Cutting hexadecaoctaene into fragments: lower bounds in the extended Hubbard model

The molecule is C₁₆H₁₈, with the SMILES C=CC=CC=CC=CC=CC=CC=CC=C. Its 16 carbons, numbered in that order, have one π orbital each, and the 15 bonds are 1–2–…–16. The Hamiltonian is H = −t Σ hᵢⱼ + U Σ nᵢ↑nᵢ↓ + V Σ (nᵢ − 1)(nⱼ − 1), where hᵢⱼ = Σσ (c†ᵢσ cⱼσ + h.c.) hops along a bond. Here t = 1, U = 4 and V = 1 on the bonds, so energies are in units of t.

We bound E₀, the lowest energy of this finite lattice model with 16 π electrons, using interacting pieces of at most four atoms.

Bounds are rounded outwards (lower ones down, upper ones up). Gaps and percentages come from the printed numbers.

From above, the best determinant found, which breaks spin symmetry with |n↑ − n↓| up to 0.79, gives −8.794 and a matrix-product state of bond dimension 200 gives E₀ ≤ −10.391, with a hopping energy of −16.4. For a lower bound, put xᵢ = nᵢ − 1 and qᵢ = xᵢ²/2. Since Σxᵢ = 0, the on-site terms equal 4Σqᵢ. If H is cut into pieces, E₀ is at least the sum of their lowest eigenvalues, each taken over all electron numbers N and spins S (Anderson's bound).

Start with the bonds. Each term is shared equally among those of the 15 pieces that contain it. Like pieces share a row.

piece | how many | N, S | energy ≥
−h₁₂ + 4q₁ + 2q₂ + x₁x₂ | 2 | 2, 0 | −1.237
−h₂₃ + 2(q₂ + q₃) + x₂x₃ | 13 | 2, 0 | −1.562

So E₀ ≥ −2×1.237 − 13×1.562 = −22.780. The pieces' ground states disagree: ⟨q₂⟩ is 0.138 in {1, 2} but 0.189 in {2, 3} (the symmetry-averaged trial state has 0.127). Moving a little of a term to the piece where it contributes the higher energy raises the sum.

The next table tunes the shares, then adds a free-electron piece that spans the whole graph (its minimum is −Σ|one-electron levels|), and then lets overlapping pieces trade terms Sᵢ·Sⱼ, xᵢxⱼ and longer hops that cancel in the sum. A piece that lies inside a larger one is dropped.

pieces | how many | atoms in each | equal | tuned | free piece | trades | gap/hopping energy | seconds
bonds | 15 | 2 | −22.78 | −22.69 | −17.34 | −17.34 | 42% | 1.2
stars (an atom and its neighbours) | 14 | 3 | −14.12 | −12.40 | −12.40 | −12.35 | 12% | 2.1
connected sets of four | 13 | 4 | −14.08 | −11.85 | −11.85 | −11.29 | 5.5% | 3.3

For the connected sets of four, the three steps remove 60%, 0% and 15% of the equal shares' gap.

Here is a whole certificate on the connected sets of four, with the shares from the column “tuned” rounded. Two pieces are left with no terms. Copies are images under the twofold symmetry of H. A piece's slack is its mean in the symmetry-averaged trial state less its bound.

piece | copies | N, S | energy ≥ | slack
−(h₁₂ + h₂₃) − 0.35h₃₄ + 4(q₁ + q₂) + 2.9q₃ − 0.45q₄ + x₁x₂ + x₂x₃ + 0.25x₃x₄ | 2 | 3, 1/2 or 5, 1/2 | −1.856 | 0.083
−0.65h₃₄ − 0.85h₄₅ − 0.25h₅₆ + 1.1q₃ + 4.2q₄ + 2.4q₅ − 0.35q₆ + 0.75x₃x₄ + 0.85x₄x₅ + 0.15x₅x₆ | 2 | 3, 1/2 or 5, 1/2 | −1.385 | 0.218
−0.15h₄₅ − 0.25h₅₆ − 0.05h₆₇ + 0.25q₄ + 0.95q₅ + 0.8q₆ − 0.05q₇ + 0.15x₄x₅ + 0.25x₅x₆ + 0.1x₆x₇ | 2 | 3, 1/2 or 5, 1/2 | −0.365 | 0.067
−0.5h₅₆ − 0.8h₆₇ − 0.3h₇₈ + 0.65q₅ + 3.5q₆ + 2.55q₇ + 0.6x₅x₆ + 0.75x₆x₇ + 0.3x₇x₈ | 2 | 4, 0 | −1.264 | 0.208
−0.15h₆₇ − 0.35h₇₈ − 0.2h₈₉ + 0.05q₆ + 1.2q₇ + 1.4q₈ + 0.2q₉ + 0.15x₆x₇ + 0.35x₇x₈ + 0.2x₈x₉ | 2 | 4, 0 | −0.562 | 0.096
−0.35(h₇₈ + h₉,₁₀) − 0.6h₈₉ + 0.3(q₇ + q₁₀) + 2.4(q₈ + q₉) + 0.35(x₇x₈ + x₉x₁₀) + 0.6x₈x₉ | 1 | 4, 0 | −1.036 | 0.164

So E₀ ≥ −2×1.856 − 2×1.385 − 2×0.365 − 2×1.264 − 2×0.562 − 1.036 = −11.900. The slacks of all copies add up to 1.508, which is this certificate's gap up to rounding, and 29% of that lies in the piece on {3, 4, 5, 6} and its image. The best entry in the table of all the cuts gives −11.29 ≤ E₀ ≤ −10.391.